Five strictly correlated electrons in a power-law dot

In the continuous plane, five electrons have a density ρ ∝ (1 + r²/4)⁻⁴. Pairs at distance d repel with w = 1/d. V is the least mean repulsion of any plan, a joint distribution of the 5 positions with density ρ.

Bounds on V and on integrals are rounded outwards (lower ones down, upper ones up), and percentages come from the printed numbers unless stated otherwise. The tangent's constant term is rounded down.

For a closed-form bound, project each position stereographically to a unit vector X in three dimensions, with r = 0.96 on the equator. Then 1/d = cc′/|X − X′| for c² = 1.92/(0.9216 + r²). By its tangent in |X − X′|² near 1.6², 1/|X − X′| is at least 0.6933 + 0.2441 X·X′. The pair sums are squares of Σc and ΣcX less self-terms, and a mean square is at least the squared mean. With ∫ρc ≥ 4.872, ∫ρc² ≤ 5.137 and |∫ρcX| ≥ 0.63, this gives V ≥ ½[0.6933(4.872² − 5.137) + 0.2441(0.63² − 5.137)] ≥ 5.86.

Upper bounds. The mean number N(r) within r is 1, 2, … at r = 0.556, 0.862, 1.20, 1.69. Cut ρ into 2000 thin annuli of equal weight, deal them into 400 equally likely configurations, optimize each one's angles and rotate it at random. Placing electrons at N(r) = t, 1 + t, 2 + t, … for 0 < t < 1 gives V ≤ 6.0958, the zigzag t, 2 − t, 2 + t, 4 − t, 4 + t gives 6.0084, and annealing the deal gives 5.9974 (4 s).

Lower bounds. Suppose w ≥ g = u(r) + u(r′) + Σ_{l≤L} K_l(r, r′) cos lθ at all radii and mutual angles θ, where each kernel K_l is positive semidefinite. Summed over all pairs and self-pairs, its term is a sum of squared multipole moments, which average at least those of ρ (zero for l > 0). So V ≥ 4∫ρu + ½∬ρρK₀ − ½Σ∫ρK_l(r, r). A semidefinite program finds g in 18 radial splines, and interval arithmetic checks it everywhere, lowering it slightly where needed. Gaps to the best plan are relative to its repulsion:
L | unknowns | V ≥ | gap | time | g at r = r′ = 1
0 | 171 | 4.9839 | 17% | 5 s | 0.500
1 | 342 | 5.8741 | 2.1% | 7 s | 0.694 + 0.245 cos θ
2 | 513 | 5.9909 | 0.11% | 9 s | 0.779 + 0.350 cos θ + 0.072 cos 2θ
3 | 684 | no gain | 0.11% | 9 s | 0.779 + 0.350 cos θ + 0.072 cos 2θ
4 | 855 | no gain | 0.11% | 12 s | 0.779 + 0.351 cos θ + 0.072 cos 2θ
Terms of g under 0.0005 in size are left out.

So 5.9909 ≤ V ≤ 5.9974. What follows is uncertified. In the best plan, multipole fluctuations account for 4% of the unrounded gap (l = 0), 33% (l = 1) and 8% (l = 2). The rest is any other l, w − g on the plan's pairs, and discretization.

The bound's derivative approximates the Kantorovich potential v = δV/δρ; a trap −v would balance the repulsion. The last three columns are averages over the best plan, for an electron at r and for the count within r:
r | N(r) | ρ | v − v(2.8) | r² × outward force | distance to nearest neighbour | count's variance
0.23 | 0.19 | 1.1 | 2.61 | 0.04 | 1.1 | 0.16
0.42 | 0.61 | 1.0 | 2.42 | 0.21 | 1.1 | 0.24
0.58 | 1.08 | 0.86 | 2.21 | 0.49 | 1.1 | 0.07
0.73 | 1.56 | 0.72 | 1.99 | 0.83 | 1.1 | 0.29
0.87 | 2.03 | 0.60 | 1.77 | 1.16 | 1.1 | 0.34
1 | 2.44 | 0.49 | 1.58 | 1.46 | 1.2 | 0.36
1.2 | 3.01 | 0.35 | 1.30 | 1.89 | 1.2 | 0.15
1.4 | 3.49 | 0.24 | 1.05 | 2.27 | 1.4 | 0.29
1.6 | 3.87 | 0.17 | 0.834 | 2.59 | 1.5 | 0.31
2 | 4.38 | 0.075 | 0.478 | 3.07 | 1.8 | 0.25
2.8 | 4.81 | 0.016 | 0 | 3.56 | 2.4 | 0.16

How closely the rounded series for g follow w at r = r′ = 1 (rounded and not yet lowered, they can slightly exceed it):
θ | w | L = 1 | L = 2 | L = 3
15° | 3.831 | 0.931 | 1.179 | 1.179
30° | 1.932 | 0.906 | 1.118 | 1.118
45° | 1.307 | 0.867 | 1.026 | 1.026
60° | 1.000 | 0.817 | 0.918 | 0.918
75° | 0.821 | 0.757 | 0.807 | 0.807
90° | 0.707 | 0.694 | 0.707 | 0.707
105° | 0.630 | 0.631 | 0.626 | 0.626
120° | 0.577 | 0.572 | 0.568 | 0.568
150° | 0.518 | 0.482 | 0.512 | 0.512
180° | 0.500 | 0.449 | 0.501 | 0.501

Each program's dual is a relaxed pair distribution. In any plan 5 + 2⟨Σ_{i<j} cos lθ⟩ is a mean square, but these distributions need to keep it nonnegative only for l ≤ L:
l | L = 1 | L = 2 | L = 3 | plan
1 | 0.4 | 0.5 | 0.5 | 0.7
2 | −8 | 1.1 | 1.1 | 0.7
3 | 15 | 0.9 | 1.3 | 1.1
4 | 11 | 16 | 16 | 16
5 | −1.6 | −0.5 | −0.1 | 2.0
6 | 5 | 8 | 7 | 3

Some of the plan's configurations, as radii and angles from the outermost, with their repulsion before rounding:
1.6 at 0°, 1.4 at 93°, 1.1 at 270°, 0.93 at 181°, 0.17 at 19°: repulsion 6.28
1.9 at 0°, 1.5 at 100°, 1.0 at 274°, 0.78 at 183°, 0.29 at 27°: repulsion 6.14
2.1 at 0°, 1.7 at 109°, 0.88 at 281°, 0.73 at 187°, 0.38 at 42°: repulsion 6.03
2.0 at 0°, 2.0 at 119°, 0.74 at 288°, 0.74 at 191°, 0.45 at 59°: repulsion 5.95
3.7 at 0°, 1.2 at 99°, 1.1 at 273°, 0.58 at 184°, 0.52 at 9°: repulsion 5.61